The best order of 5 unequal ions in a linear harmonic trap

5 classical particles move on the x axis: 1 of kind A (charge q = 1, trap energy 0.5x²), 2 of kind B (charge q = 2, trap energy x²), 1 of kind C (charge q = 4, trap energy 2x²) and 1 of kind D (charge q = 9, trap energy 4.5x²). A pair at distance r adds qq′/r. Find the order in the ground state, and enclose its energy E₀.

Bounds, including the cost of other orders, are rounded outwards (lower ones down, upper ones up), and the closest rival's energy down and its slack up. Percentages come from the printed bounds.

Clusters first. Write each trap energy as kx²/2. The k total 18, so Lagrange's identity bounds the trap energy below by Σ_pairs kk′r²/36, and each pair can be minimized alone.
pair | number | energy | best r | minimum
AB | 2 | (1/18)r² + 2/r | 2.621 | 1.1447
AC | 1 | (1/9)r² + 4/r | 2.621 | 2.2894
AD | 1 | (1/4)r² + 9/r | 2.621 | 5.1512
BB | 1 | (1/9)r² + 4/r | 2.621 | 2.2894
BC | 2 | (2/9)r² + 8/r | 2.621 | 4.5789
BD | 2 | (1/2)r² + 18/r | 2.621 | 10.3024
CD | 1 | r² + 36/r | 2.621 | 20.6049
So E₀ ≥ 62.38. The sum of a triple's three such pair energies has the minimum (certified as below) ABB 5.031 (×1), ACB 8.575 (×2), ADB 17.254 (×2), ADC 29.254 (×1), BCB 12.481 (×1), BDB 24.147 (×1), BDC 37.798 (×2). Each pair lies in 3 triples, and dividing the total by 3 gives E₀ ≥ 66.05. The 5 clusters of 4, divided by 3, give 69.88.

In a fixed order each pair energy is convex in x′ − x, so it lies above its tangent at trial positions, a constant force qq′/r². The particles then decouple. With G the net force on one from the others, minimizing kx²/2 − Gx gives E ≥ E_trial − Σ (kx − G)²/(2k) for that whole order. Take ABDCB at −3.27, −2.24, −0.46, 1.51, 2.91. For each later particle, a row gives the distance, the pair energy and the force on that particle.
A₁ | 1.03, 1.94175, 1.885 | 2.81, 3.20285, 1.14 | 4.78, 0.83682, 0.175 | 6.18, 0.32362, 0.052
B₂ | 1.78, 10.11236, 5.681 | 3.75, 2.13333, 0.569 | 5.15, 0.7767, 0.151
D₃ | 1.97, 18.27411, 9.276 | 3.37, 5.34125, 1.585
C₄ | 1.4, 5.71429, 4.082
particle | G | kx | slack
A₁ | −3.252 | −3.27 | 0.00016
B₂ | −4.516 | −4.48 | 0.00032
D₃ | −4.04 | −4.14 | 0.00056
C₄ | 5.938 | 6.04 | 0.0013
B₅ | 5.87 | 5.82 | 0.00063
The rows' pair energies sum to 6.30504 + 13.02239 + 23.61536 + 5.71429, and the trap adds 24.34455. The minimum for ABDCB is therefore in [72.9986, 73.0017].

trial for ABDCB | lower | upper | gap/E₀
equal spacing 1.5 from −3.3, matched to the equilibrium | 57 | 76 | 26%
equilibrium rounded to 0.1 | 72.69 | 73.06 | 0.51%
equilibrium rounded to 0.01 | 72.9986 | 73.0017 | 0.0042%
equilibrium rounded to 0.001 | 73.001171 | 73.001211 | 5.5×10⁻⁵%
Measured from the final upper bound, the cluster bounds leave 15%, 9.5% and 4.3%.

The closest rival, ACDBB, taken at −3.21, −1.88, 0.13, 1.83, 2.95, has the unbalanced forces 0.01, −0.054, 0.056, 0.04, −0.052, so it can't go below its energy less its slack, 73.0376 − 0.0017 = 73.0359. Certifying all 30 orders (up to reflection) at their equilibria, in interval arithmetic, took 0.04 s. The table has the lowest 14 and the highest two.
rank | order | spacings | E, at least
1 | ABDCB | 1.03, 1.78, 1.96, 1.41 | 73.001204
2 | ACDBB | 1.33, 2.01, 1.70, 1.11 | 73.0374
3 | BADCB | 0.93, 1.52, 1.96, 1.41 | 73.208
4 | ABCDB | 0.99, 1.27, 1.93, 1.95 | 73.412
5 | ABBDC | 0.98, 1.00, 1.63, 2.10 | 73.633
6 | ABDBC | 1.02, 1.78, 1.63, 1.27 | 73.637
7 | BACDB | 0.88, 1.05, 1.92, 1.94 | 73.685
8 | BBDAC | 1.11, 1.69, 1.45, 1.10 | 73.687
9 | ACBDB | 1.30, 1.21, 1.60, 1.94 | 73.743
10 | BCADB | 1.38, 1.01, 1.39, 1.94 | 73.812
11 | BADBC | 0.93, 1.52, 1.63, 1.27 | 73.845
12 | BABDC | 0.86, 0.79, 1.62, 2.10 | 73.943
13 | BBADC | 1.07, 0.79, 1.39, 2.10 | 73.957
14 | ADCBB | 1.87, 1.91, 1.20, 1.07 | 74.16
29 | CABBD | 0.98, 0.71, 0.86, 1.55 | 77.22
30 | CBABD | 1.18, 0.69, 0.69, 1.54 | 77.32
The first equilibrium's energy is at most 73.001205. So 73.001204 ≤ E₀ ≤ 73.001205, and the ground state is ABDCB. Any inequivalent order costs at least 0.036 more, about 0.049% of E₀.